Barta's bound for the Heisenberg model on a 13-site fragment of the simple cubic lattice

For 13 spins 1/2, H = Σ Sᵢ·Sⱼ over 17 bonds: 1–3, 1–5, 2–4, 2–7, 3–8, 4–10, 5–6, 5–8, 6–7, 6–9, 6–11, 7–10, 8–9, 9–10, 9–12, 11–12, 12–13. Bound the lowest energy E with total Sᶻ = 1/2, and the step from E to the lowest energy with Sᶻ = 3/2.

Bounds are rounded outwards (lower ones down, upper ones up) unless marked “about”. Errors and the step's range come from the printed bounds.

Rotating the sublattice {1,2,6,8,10,12} by π about z (Marshall) makes every exchange element −1/2, so E ≥ min Hψ/ψ for any ψ > 0 on the 1716 configurations with 6 spins down. By Lieb–Mattis the ground state has spin (7 − 6)/2 = 1/2, so E is its energy. If a counts antiparallel bonds, ψ = 1 has Hψ/ψ = 4.25 − a. As a is at most 17 and averages 17×2×6×7/(13×12) = 119/13, −12.75 ≤ E ≤ −4.903.

Take ψ = tᵃ with t = 1.28. Exchanging an antiparallel bond's spins adds −½t^(the change in a) to the diagonal energy. The worst configuration at each a:
a | configurations | down spins of the worst | Hψ/ψ
17 | 1 | {1,2,6,8,10,12} | −4.25 − ½(3t⁻² + 5t⁻³ + 3t⁻⁴ + 5t⁻⁵ + t⁻⁶) ≥ −7.758
16 | 1 | {3,4,5,7,9,11} | −3.75 − ½(t⁻¹ + 2t⁻² + 5t⁻³ + 3t⁻⁴ + 4t⁻⁵ + t⁻⁶) ≥ −7.198
15 | 9 | {1,4,6,7,8,12} | −3.25 − ½(1 + 2t⁻¹ + 5t⁻² + 6t⁻³ + t⁻⁴) ≥ −7.674
14 | 15 | {2,5,6,8,10,12} | −2.75 − ½(t³ + t + 3t⁻² + 5t⁻³ + 2t⁻⁴ + 2t⁻⁵) ≥ −7.210
13 | 48 | {3…7,12} | −2.25 − ½(t² + 3 + 5t⁻¹ + 3t⁻² + t⁻³) ≥ −7.677
12 | 116 | {1,2,6,8,9,12} | −1.75 − ½(t⁵ + 2 + 4t⁻¹ + 3t⁻² + 2t⁻³) ≥ −7.423
11 | 202 | {1,2,8,9,10,12} | −1.25 − ½(t⁶ + t + 3 + 4t⁻¹ + 2t⁻²) ≥ −7.762
10 | 310 | {3…7,11} | −0.75 − ½(t⁶ + t³ + 2 + 4t⁻¹ + 2t⁻²) ≥ −7.171
9 | 379 | {2,3,8,9,10,12} | −0.25 − ½(t⁶ + t⁴ + t² + t + 2 + 2t⁻¹ + t⁻²) ≥ −7.337
8 | 317 | {2,3,5,6,7,11} | 0.25 − ½(t⁶ + t⁴ + t³ + t² + 1 + 2t⁻¹ + t⁻²) ≥ −6.746
7 | 191 | {3,4,8,9,10,12} | 0.75 − ½(t⁶ + 2t⁴ + 2t² + t + 1) ≥ −6.912
6 | 81 | {1,2,5,6,7,11} | 1.25 − ½(t⁶ + 2t⁴ + t³ + 2t²) ≥ −6.321
5 | 38 | {5,6,8,9,11,12} | 1.75 − ½(2t⁵ + 2t³ + t²) ≥ −4.603
4 | 8 | {1…5,8} | 2.25 − ½(2t⁵ + 2t³) ≥ −3.284
So E ≥ −7.762. Raising t worsens the row a = 11, and lowering it a = 17. Numerically, those values of a hold 12% and 12% of the true state's weight.

For comparison, H is the sum of the stars of 2, 3 and 4 bonds around {1,2,6,8,10,12}, with the minima −(2 + 2)/4, −(3 + 2)/4 and −(4 + 2)/4, so E ≥ −2×1 − 3×1.25 − 1.5 = −7.25.

The eigenvector certifies −6.79334 ≤ E ≤ −6.79333. Barta's and Rayleigh's bounds, each optimized, with parameters counted after symmetry and errors relative to that upper end:
  tᵃ (1 parameter): −7.760 (14%) and −6.371 (6.2%)
  a factor per bond and site (19 parameters, 0.1 s): −7.203 (6.0%) and −6.555 (3.5%)
  + pairs at distance 2 (33 parameters, 0.2 s): −7.047 (3.7%) and −6.774 (0.28%)
  + all pairs (45 parameters, 0.3 s): −7.008 (3.2%) and −6.776 (0.26%)
Rayleigh's best t is about 1.438, and at its unrounded value Barta's bound is about −11.2.

With 5 spins down, such functions give [−6.269, −6.001]. So by them alone the step lies between −6.269 + 6.776 = 0.507 and −6.001 + 7.008 = 1.007. That sector's eigenvector certifies [−6.01940, −6.01939], and the two eigenvectors narrow the difference to [0.77393, 0.77395].